Glauber dynamics of the Ising antiferromagnet in a field on the two-leg ladder

Every site of the two-leg ladder (each site has 2 leg bonds and 1 rung bond) has a spin + or −. A configuration's weight has a factor 1/2 per bond with equal spins and 2 per +. At rate 1 each site is redrawn given the rest. Bound the generator's least nonzero decay rate Δ, for all large periodic systems whose length is a multiple of 6 cells.

All bounds and ranges are rounded outwards (lower limits down, upper ones up). The percentage width comes from the printed bounds.

Dobrushin's bound. A one-site difference between two coupled copies heals at rate 1. It spreads to a neighbour no faster than its influence, the total variation by which it changes that neighbour's law. So Δ ≥ 1 − Σ influence. Throughout, outside neighbours are treated as independent, even if shared or adjacent, which only adds cases. A site's law, as one neighbour (the partner) changes, with one row for each value of its odds:
other neighbours | odds +:− without the partner | P(+) if the partner is +, − | influence
leg bond:
leg +, rung + | 1:2 | 1/5, 1/2 | 3/10
leg +, rung − | 2:1 | 1/2, 4/5 | 3/10
leg −, rung − | 8:1 | 4/5, 16/17 | 12/85
rung bond:
leg ++ | 1:2 | 1/5, 1/2 | 3/10
leg +− | 2:1 | 1/2, 4/5 | 3/10
leg −− | 8:1 | 4/5, 16/17 | 12/85
Here 1 − (2·0.3 + 1·0.3) gives Δ ≥ 1/10.

Pairs. Minus the generator is a sum H of projectors hₓ = 1 − (conditional average over site x), which commute unless adjacent, so H² ≥ H + Σ{h,h′} over bonds. Also {h,h′} ≥ −c(h + h′), with c the two sites' maximal correlation given the rest. The largest distinct values:
bond | their odds without each other | joint weights | c²
leg | 1:2, 1:2 | [[1,4], [4,4]] | 12²/(5·8·5·8) = 9/100
rung | 1:2, 1:2 | [[1,4], [4,4]] | 12²/(5·8·5·8) = 9/100
So the largest c on each bond equals the largest influence, and this gains nothing on Dobrushin.

The coefficient of h may depend on the other sites, which h leaves alone. An exact check shows {h,h′} + ah + a′h′ ≥ 0 with these a, listed by the site's odds without its partner, for partner +, −:
leg bond: 1:2 → 0.29, 0.31; 2:1 → 0.28, 0.37; 8:1 → 0.14, 0.27
rung bond: 1:2 → 0.29, 0.31; 2:1 → 0.28, 0.36; 8:1 → 0.13, 0.33
Over its bonds, a site's a add up to 2·0.29 + 0.29 = 0.87 amid leg ++, rung +; 0.31 + 0.28 + 0.28 = 0.87 amid leg +−, rung +; 2·0.28 + 0.31 = 0.87 amid leg ++, rung −; 0.37 + 0.14 + 0.36 = 0.87 amid leg +−, rung −; 2·0.37 + 0.13 = 0.87 amid leg −−, rung +; 2·0.27 + 0.33 = 0.87 amid leg −−, rung −. The largest possible sum is 0.87, so Δ ≥ 0.13.

Clusters. A semidefinite program shares the products in H² among the bonds and the connected sets of k sites, so that each set's Σb{h,h′} + Σah is ≥ 0 for every boundary. Then Δ ≥ 1 − Σa, summed over the sets that contain a site.
k | shapes | boundary cases | Δ ≥ (each a constant) | Δ ≥ (each a depends on the neighbours) | unknowns in the latter | seconds
2 | 2 | 12 | 0.0999 | 0.144 | 12 | 0.02
3 | 2 | 42 | 0.0999 | 0.169 | 49 | 0.08
4 | 5 | 115 | 0.137 | 0.186 | 115 | 0.8
5 | 6 | 318 | 0.165 | 0.193 | 248 | 16
Without the positive products of non-neighbours, k = 5 gives 0.176.

Upper bound. Δ ≤ ⟨H²⟩/⟨H⟩ for any test function. Take Σεₓuₓ, with u = 1, −1 on +, − and ε alternating in sign. With dₓ = hₓuₓ, the ratio is 1 + 2Σ_bonds Re(ε*ε′)⟨dd′⟩/Σ_sites |ε|²⟨d²⟩. Each average lies between its extremes over all boundary conditions of a surrounding patch:
patch | ⟨d²⟩ | ⟨dd′⟩ leg | ⟨dd′⟩ rung | Δ ≤
6 sites (0.01 s) | 0.583 to 0.744 | 0.155 to 0.227 | 0.166 to 0.209 | 0.361
10 sites (0.01 s) | 0.653 to 0.724 | 0.164 to 0.195 | 0.177 to 0.186 | 0.303
14 sites (0.03 s) | 0.679 to 0.709 | 0.173 to 0.188 | 0.181 to 0.184 | 0.257
20 sites (0.7 s) | 0.69 to 0.701 | 0.177 to 0.181 | 0.182 to 0.1824 | 0.236
Per cell, the last is 1 + (−4·0.177 − 2·0.182)/(2·0.701). So 0.193 ≤ Δ ≤ 0.236, a width of 18% of the upper bound.